6 + 4 unequal charges on the sphere S² with the Riesz repulsion 1/r²

10 classical particles lie on the unit sphere in ℝ³: 6 of kind A with charge q = 1 and 4 of kind B with charge q = 6. A pair at chord distance r has the energy qq′ times 1/r². Enclose the lowest total energy E₀.

Bounds are rounded outwards (lower ones down, upper ones up). Unless stated otherwise, gaps come from the printed bounds, and shares of the gap are rounded so that they add up.

With t = x·y = 1 − r²/2, two unit charges have f(t) = 1/(2 − 2t). The zonal polynomials of S² are P₁ = t, P₂ = (3t² − 1)/2, P₃ = (5t³ − 3t)/2, P₄ = (35t⁴ − 30t² + 3)/8, … By the addition theorem, Σ_ij z_i z_j P_k(t_ij) ≥ 0 for any weights z.

First take z = q. Then any h = Σ c_k P_k ≤ f with c₁, c₂, … ≥ 0 gives E₀ ≥ [900c₀ − 150h(1)]/2, as Σq = 30 and Σq² = 150. That is the Delsarte–Yudin problem for M = 6 equal particles. If their low multipoles vanished, a particle's partners would have Σ t^j = M⟨t^j⟩ − 1, with the uniform average ⟨t^j⟩, that is −1, 1, −1, … The best h of degree m touches f at the nodes t of their Gauss or Radau rule, with weights w, and proves 75 Σ w f. The table uses the unrounded t and w.
m | t (w) | f(t) | lower bound
1 | −1/5 (5) | 0.4167 | 156.2
2 | −1 (1), 0 (4) | 0.2500, 0.5000 | 168.7

A single h touches f at the same t for all pairs, whatever their charges. Instead give pairs of the kinds a and b their own h_ab = c_ab + Σ G_k[a, b] P_k ≤ f. If the matrices G_k are positive semidefinite, each multipole term T_k = ½ Σ_ij q_i q_j G_k[a_i, a_j] P_k(t_ij) is nonnegative, and E is a constant plus Σ_pairs qq′(f − h_ab) + Σ T_k. A certificate of degree 4, checked in interval arithmetic, is
h_AA = 0.82352 + 1.1721 P₁ + 1.0283 P₂ + 0.6699 P₃ + 0.2401 P₄
h_AB = 0.69695 + 0.757 P₁ + 0.4314 P₂ + 0.1377 P₃ + 0.0049 P₄
h_BB = 0.58612 + 0.489 P₁ + 0.181 P₂ + 0.0284 P₃ + 0.0001 P₄
The G_k pass an exact positivity test, with determinants 0.00011, 1.6×10⁻⁵, 6.4×10⁻⁵, 0. The constant is qq′c_ab for each pair, less ½q² Σ_k G_k[a, a] for each particle:
E₀ ≥ 15 × 0.82352 + 144 × 0.69695 + 216 × 0.58612 − 3 × 3.1104 − 72 × 0.6985 = 179.69232.

Semidefinite programs give the best certificates. The middle columns are the dual optimum's nearest shell with at least 0.05 partners, as t (partners), and are uncertified.
degree | A around A | A around B | B around B | lower bound | seconds
1 | 0.089 (5) | −0.085 (6) | −0.293 (3) | 158.0 | 0.04
2 | 0.433 (2.79) | 0.183 (5.07) | −0.177 (2.43) | 173.69 | 0.07
4 | 0.667 (1.8) | 0.303 (4.15) | −0.206 (2.58) | 179.71 | 0.1
5 | 0.668 (1.41) | 0.329 (4.07) | −0.17 (2.21) | 180.532 | 0.1
9 | 0.654 (1.22) | 0.345 (4.05) | −0.156 (1.94) | 180.812 | 0.3
16 | 0.653 (1.23) | 0.346 (4.04) | −0.158 (1.95) | 180.815 | 0.5

The best of 800 numerical descents (point group D2d) has its nearest pairs in these ranges (up to four in a row).
pairs | t (partners) | energy of all such pairs
A around A | 0.7 (1.33), −0.02 (0.67), −0.49 (1.33), −0.7 (1.33) | 10.411
A around B | 0.39 to 0.38 (2), 0.27 (2), −0.38 (1), −0.93 (1) | 86.873
B around B | −0.15 (2), −0.71 (1) | 83.881
So 180.815 ≤ E₀ ≤ 181.165. Relative to the upper bound, the gap is 6.9% with a single h of degree 2, and with matrices 13% at degree 1, 4.1% at 2, 0.80% at 4, 0.35% at 5, 0.19% at 9 and 0.19% at 16.

From unrounded values, the last gap comes from f − h on AB pairs (41%), T₄ (22%), f − h on AA pairs (11%), T₂ (9%) and other terms, each no larger (17% in all). In the degree-16 certificate, the top eigenvectors of G₁, G₂, …, times the charges, weight a B 3.67, 2.41, 1.11, −0.15, −1.21, −1.69 times as much as an A, against the charge ratio 6.